Stability against breakup of α p K⁻ π⁻ μ⁻

Five point charges move in continuous three-dimensional space, with H = Σ pᵢ²/2mᵢ + Σᵢ<ⱼ qᵢqⱼ/rᵢⱼ and ħ = 1. Particles 1 to 5 are α, p, K⁻, π⁻, μ⁻, with charges +2, +1, −1, −1, −1 and masses 35.28, 8.88, 4.672, 1.321, 1 in muon masses, so that energies are in muonic hartree. Only Coulomb forces act, and nothing decays. E is the bottom of the spectrum, at zero total momentum. Labels such as 13 name groups of particles. Is there a bound state, and by how much?

All bounds are rounded outwards (lower ones down, upper ones up), with T and the required −V rounded up. Percentages come from the printed numbers and, except the first trial function's, are rounded down.

By the HVZ theorem the continuum starts at the lowest breakup into two fragments. A trial energy proves binding only against lower bounds on those. A fragment with no attraction counts as 0, and a pair with attraction −g/r and ν = 1/mᵢ + 1/mⱼ has −g²/(2ν). Triples are bounded below by a verified local energy (Barta) or by their pairs, and quadruples by a splitting into triples. Upper bounds come from Gaussians or from their own breakups. Rounded outwards:
13 (α K⁻): g = 2, ν = 1/35.28 + 1/4.672, energy [−8.2514, −8.2513]
14 (α π⁻): g = 2, ν = 1/35.28 + 1/1.321, energy [−2.5467, −2.5466]
15 (α μ⁻): g = 2, ν = 1/35.28 + 1, energy [−1.9449, −1.9448]
23 (p K⁻): g = 1, ν = 1/8.88 + 1/4.672, energy [−1.5307, −1.5306]
24 (p π⁻): g = 1, ν = 1/8.88 + 1/1.321, energy [−0.5750, −0.5749]
25 (p μ⁻): g = 1, ν = 1/8.88 + 1, energy [−0.4494, −0.4493]
123 (α p K⁻): [−8.2612, −8.2513], not shown to be below its pair 13
124 (α p π⁻): [−2.5523, −2.5466], not shown to be below its pair 14
125 (α p μ⁻): [−1.9488, −1.9448], not shown to be below its pair 15
134 (α K⁻ π⁻): [−8.9704, −8.9515], at least 8.4% below its pair 13
135 (α K⁻ μ⁻): [−8.7852, −8.7665], at least 6.2% below its pair 13
145 (α π⁻ μ⁻): [−3.2975, −3.2916], at least 29% below its pair 14
234 (p K⁻ π⁻): [−1.5333, −1.5306], not shown to be below its pair 23
235 (p K⁻ μ⁻): [−1.5335, −1.5306], not shown to be below its pair 23
245 (p π⁻ μ⁻): [−0.5767, −0.5749], not shown to be below its pair 24
1234 (α p K⁻ π⁻): [−9.0895, −8.9740]
1235 (α p K⁻ μ⁻): [−8.8723, −8.7953]
1245 (α p π⁻ μ⁻): [−3.4301, −3.2916]
1345 (α K⁻ π⁻ μ⁻): [−9.0097, −8.9515]
2345 (p K⁻ π⁻ μ⁻): [−1.5329, −1.5306]

The breakups are:
fragments | their charges | energy
134 + 25 | 0, 0 | [−9.4198, −9.4008]
135 + 24 | 0, 0 | [−9.3602, −9.3414]
1234 + 5 | +1, −1 | [−9.0895, −8.9740]
1345 + 2 | −1, +1 | [−9.0097, −8.9515]
245 + 13 | −1, +1 | [−8.8281, −8.8262]
1235 + 4 | +1, −1 | [−8.8723, −8.7953]
123 + 45 | +2, −2 | [−8.2612, −8.2513]
145 + 23 | 0, 0 | [−4.8282, −4.8222]
235 + 14 | −1, +1 | [−4.0802, −4.0772]
234 + 15 | −1, +1 | [−3.4782, −3.4754]
1245 + 3 | +1, −1 | [−3.4301, −3.2916]
124 + 35 | +2, −2 | [−2.5523, −2.5466]
125 + 34 | +2, −2 | [−1.9488, −1.9448]
2345 + 1 | −2, +2 | [−1.5329, −1.5306]
345 + 12 | −3, +3 | 0
The lowest is 134 + 25.

A first trial function is exp(−Σ aᵢⱼrᵢⱼ²), with a₁₃ = 19, a₁₄ = 0.49, a₁₅ = 0.0072, a₂₃ = 0.018, a₂₄ = 0.0025, a₂₅ = 0.22 and the rest zero. Its kinetic energy is (3/2)Σaν ≈ (3/2)(19 × 0.2424 + 0.49 × 0.7853 + 0.0072 × 1.028 + 0.018 × 0.3267 + 0.0025 × 0.8696 + 0.22 × 1.113) ≈ 7.88. Each ⟨1/r⟩ is √(8/(πΩ)), where Ω is the pair's resistance in a network of conductances aᵢⱼ: Ω₁₂ = 36.44, Ω₁₃ = 0.05261, Ω₁₄ = 2.031, Ω₁₅ = 38.57, Ω₂₃ = 36.42, Ω₂₄ = 38.10, Ω₂₅ = 4.438, Ω₃₄ = 2.084, Ω₃₅ = 38.55, Ω₄₅ = 40.24. The potential energy is 2 × 0.2644 − 2 × 6.957 − 2 × 1.120 − 2 × 0.2569 − 0.2644 − 0.2585 − 0.7575 + 1.105 + 0.2570 + 0.2516 ≈ −15.81. The total, about −7.93, is 16% short of −9.4198.

Sums of such Gaussians, with every aᵢⱼ locally optimized as a random search adds terms, under a growing cap on their widths, give in ball arithmetic the upper bounds U. Margins are relative, and rounded down.
Gaussians | U | margin below −9.4198 | below −9.4008 (no proof) | seconds
1 | −7.91 | −16.1% | −15.9% | 0.08
4 | −9.15 | −2.87% | −2.67% | 0.3
12 | −9.30 | −1.28% | −1.08% | 1.0
35 | −9.3386 | −0.863% | −0.662% | 2.2
100 | −9.3414 | −0.833% | −0.632% | 4.8
300 | −9.4757 | 0.593% | 0.796% | 24
With one Gaussian, this search didn't improve on the function above.

U first passes −9.4198 with 300 Gaussians. The system is bound, by at least 0.0559. A separate splitting of H into triples gives E ≥ −10.059, so the binding energy is at most 0.659.

In the last trial state (⟨1/r⟩ is rounded so as to raise the energy, and ⟨r⟩ is uncertified):
pairs | qᵢqⱼ | ⟨1/r⟩ | ⟨r⟩ | ⟨r⟩ of the pair alone
12 | +2 | 0.66151 | 1.75 | –
13 | −2 | 8.1882 | 0.184 | 0.182
14 | −2 | 1.1986 | 1.31 | 0.589
15 | −2 | 0.82401 | 1.83 | 0.771
23 | −1 | 0.66318 | 1.76 | 0.490
24 | −1 | 0.88273 | 1.67 | 1.30
25 | −1 | 0.81544 | 1.78 | 1.67
34 | +1 | 1.1347 | 1.33 | –
35 | +1 | 0.80168 | 1.84 | –
45 | +1 | 0.57225 | 2.27 | –
Its potential energy is thus V ≤ −18.951, and its kinetic energy is found to be T ≤ 34.766/m₁ + 0.78481/m₂ + 33.554/m₃ + 0.94770/m₄ + 0.50276/m₅. For other masses the same state, best dilated, gives E ≤ −V²/(4T). That proves binding if it's below each breakup whose fragments don't have opposite charges, since a 1/r tail binds any that do. For a fragment of three or more, lighter particles keep the lower bound, and ones f times as heavy at worst multiply it by f. For example:
change | T | E ≤ | those breakups ≥ | verdict
m₁ × 0.97 | 9.5064 | −9.444 | −9.420 (134 + 25) | bound
m₁ × 1.03 | 9.4473 | −9.503 | −9.689 (134 + 25) | undecided
m₃ × 0.97 | 9.6981 | −9.258 | −9.420 (134 + 25) | undecided
m₃ × 1.03 | 9.2668 | −9.688 | −9.689 (134 + 25) | undecided
m₄ × 0.97 | 9.4982 | −9.452 | −9.420 (134 + 25) | bound
m₄ × 1.03 | 9.4551 | −9.495 | −9.689 (134 + 25) | undecided
m₅ × 0.97 | 9.4915 | −9.459 | −9.408 (134 + 25) | bound
m₅ × 1.03 | 9.4613 | −9.489 | −9.624 (135 + 24) | undecided
At the original masses it's enough that −V ≥ 18.896 > √(4 × 9.4760 × 9.4198). The repulsions add up to at most 3.832 and can only raise thresholds, so they could all be 1.4% stronger.